Weighted clusters for the mixed-spin (1/2, 1) XY model on the two-sublattice square lattice, Δ = 0

Spins 1/2 (A sites) and 1 (B sites) sit on the infinite square lattice. Its 2D cell has two sites (A, B), and B(1,0) is B shifted by (1,0) cells. Each cell's four bonds are equivalent, with J = 1: A–B, A–B(1,0), A–B(0,1), A–B(1,1).
H = Σ J (SˣᵢSˣⱼ + SʸᵢSʸⱼ + Δ SᶻᵢSᶻⱼ) counts each bond once, with Δ = 0 and ħ = 1. Bound the ground-state energy per site, e.

Bounds are rounded outwards (lower ones down, upper ones up), and the levels in the term-by-term sum down. Unless stated otherwise, gaps and percentages come from the printed numbers.

Let t be the mean of ⟨SˣSˣ + SʸSʸ⟩ over the bonds and z that of ⟨SᶻSᶻ⟩ over the bonds. Then e = 2t. One bond splits by its total Sᶻ, with levels ±√0.5, 0. Term by term, e ≥ −2 × 0.7072 = −1.4144.

Any state bounds e from above. These repeat a unit along the given cell vectors, perhaps with commuting or disjoint gates on top, so that interval arithmetic can evaluate them on the infinite lattice.
optimized unit | repeated by | e ≤
two unentangled spins | (1,0) (0,1) | −1 + 10⁻⁶
two spins with 4 commuting gates exp(−iθSᶻSᶻ), one a bond, in local axes | (1,0) (0,1) | −1.0494
two 12-site clusters | (4,0) (1,3) | −1.0393
two 12-site clusters joined by eight 3-site gates | (3,0) (0,4) | −1.0536

For Anderson's cluster bound, spread one cell's total couplings, 4 for t and 0 for z, over the matching terms in a cluster, to make an operator W. Averaged over its symmetry copies, ⟨W⟩ = 2e in the ground state, so e ≥ λ/2 for its lowest eigenvalue λ. The weights can be tuned, and other terms added with weights that cancel over equivalent places, since neither changes that average. These are six of 41 clusters tried with tuned weights, each the best trade-off of bound and simplicity in its size range, except V, picked as a weaker contrast:
I, A with two of its four neighbours: A, B(1,0), B(0,1)
II, A with its four neighbours: A, B, B(1,0), B(0,1), B(1,1)
III, A with its four neighbours and two further sites: A, B, B(1,1), B(1,0), B(0,1), A(−1,0), A(0,−1)
IV, a square with four of its eight neighbours: A, B, A(−1,0), B(0,1), B(1,0), B(−1,0), B(1,1), B(−1,1)
V, B with its four neighbours and four further sites: B, A, A(−1,0), A(0,−1), A(−1,−1), B(1,1), B(1,−1), B(−1,1), B(−1,−1)
VI, a bond with its six neighbours and three further sites: A, B, A(−1,−1), B(1,1), A(1,1), A(−1,0), A(0,−1), B(1,0), B(0,1), B(1,−1), B(−1,1)

The table has certified lower bounds on e, with the number of free weights in brackets. The gap is from a row's best bound to the best trial state's energy, relative to that energy's magnitude, 1.0536.
cluster | sites | bonds | equal weights | tuned weights | added one- and two-site terms | added three-site terms | gap | seconds
I | 3 | 2 | −1.2248 | none free | none free | not run | 16% | <0.1
II | 5 | 4 | −1.1181 | none free | none free | none free | 6.1% | 0.1
III | 7 | 8 | −1.1325 | −1.1079 (8) | −1.1073 (18) | −1.1073 (58) | 5.1% | 1
IV | 8 | 8 | −1.1037 | −1.1012 (2) | −1.0987 (9) | −1.0987 (26) | 4.3% | 2
V | 9 | 8 | −1.1600 | −1.1359 (2) | −1.1350 (3) | −1.1350 (5) | 7.7% | 2
VI | 11 | 12 | −1.1230 | −1.0937 (14) | −1.0811 (49) | not run | 2.6% | 42
On VI, tuned weights close 42% of the gap from −1.1230 and added one- and two-site terms 18%. The 8 sites of IV beat the 9 of V by 0.0363.

Number the sites of IV from 1 to 8. Each row's terms share its weight evenly.
for | terms | equal weight | mean in a ground state of that W | tuned weight
t | 1–2, 1–4, 2–3, 3–4 | 2 | −0.542 | 2.8
t | 1–5, 1–7, 3–6, 3–8 | 2 | −0.562 | 1.2
z | 1–2, 1–4, 2–3, 3–4 | 0 | −0.057 | −0.8
z | 1–5, 1–7, 3–6, 3–8 | 0 | −0.066 | 0.8
Equal weights let t be −0.562 on 1–5 but −0.542 on the equivalent 1–2. Tuning gives these two terms the weights 0.30 and 0.70, and both means become −0.551 in a mixture of the tuned W's lowest states. For total Sᶻ = 0, 1, 2, 3, 4, W's lowest levels are −2.2024, −2.1878, −2.1416, −2.0543, −1.8989, and no other sector goes below the least of them. With these rounded weights, interval Cholesky factorization proves W ≥ −2.2025, so e ≥ −1.1013. The table's −1.1012 comes from a separate certificate, with the weights tuned to seven decimals.

That optimum still tells apart operators that the lattice makes equivalent. Added terms equalize the sets (a) and (b) in turn, each the best of up to four tried, using four of the seven further free weights.
set | added terms | mean just before its turn | weight
(a) | SˣSˣ + SʸSʸ on 2–4 | 1.087 | 0.379
(a) | SˣSˣ + SʸSʸ on 2–5, 2–6, 4–7, 4–8 | 1.050 | −0.51
(a) | SˣSˣ + SʸSʸ on 5–7, 6–8 | 1.096 | 0.131
(b) | Sᶻ₂Sᶻ₄ | −0.067 | 0.38
(b) | Sᶻ₂Sᶻ₅, Sᶻ₄Sᶻ₇, Sᶻ₂Sᶻ₆, Sᶻ₄Sᶻ₈ | −0.074 | −0.496
(b) | Sᶻ₅Sᶻ₇, Sᶻ₆Sᶻ₈ | −0.067 | 0.116
The four earlier weights are now 2.95, 1.05, −0.796, 0.796. With this rounding, W ≥ −2.1977, so e ≥ −1.0989, a gain of 0.0024. With unrounded weights, the two steps bring 32% and 68% of the gain. The table's −1.0987 comes from a separate certificate, with all nine free weights tuned to seven decimals.

The best lower bound is the table's entry for VI with added one- and two-site terms, whose certificate isn't printed. So −1.0811 ≤ e ≤ −1.0536, which is 0.0536 to 0.0811 below the unentangled state's −1. Quantum Monte Carlo on 968 sites at temperature 1/20 gives an uncertified −1.0610 ± 0.0003, 73% of the way from the lower bound to the upper.
uncertified mean | optimum of cluster VI | best trial state | difference × coefficient in e
t | −0.5405 | −0.5268 | 0.0274
z | −0.0541 | −0.0486 | 0.0000
The last column adds up to 0.0274, which differs from cluster VI's gap of 0.0275 owing to rounding.

Retuning cluster IV, without added terms, at other values of Δ gives these bounds, beside its uncertified means:
Δ | e ≥ | t | z
−0.6 | −1.0351 | −0.55 | −0.05
−0.4 | −1.0555 | −0.55 | −0.05
−0.2 | −1.0776 | −0.55 | −0.06
0.2 | −1.1264 | −0.55 | −0.07
0.4 | −1.1532 | −0.55 | −0.07
0.8 | −1.2114 | −0.54 | −0.08
Used as a trial state at another Δ, the original ground state has energy e + (2z)(Δ), which can't be below that row's bound. Since e ≤ −1.0536, Δ = 0.8 gives z ≥ (−1.2114 + 1.0536)/1.6 ≥ −0.099 and Δ = −0.6 gives z ≤ (−1.0351 + 1.0536)/(−1.2) ≤ −0.015.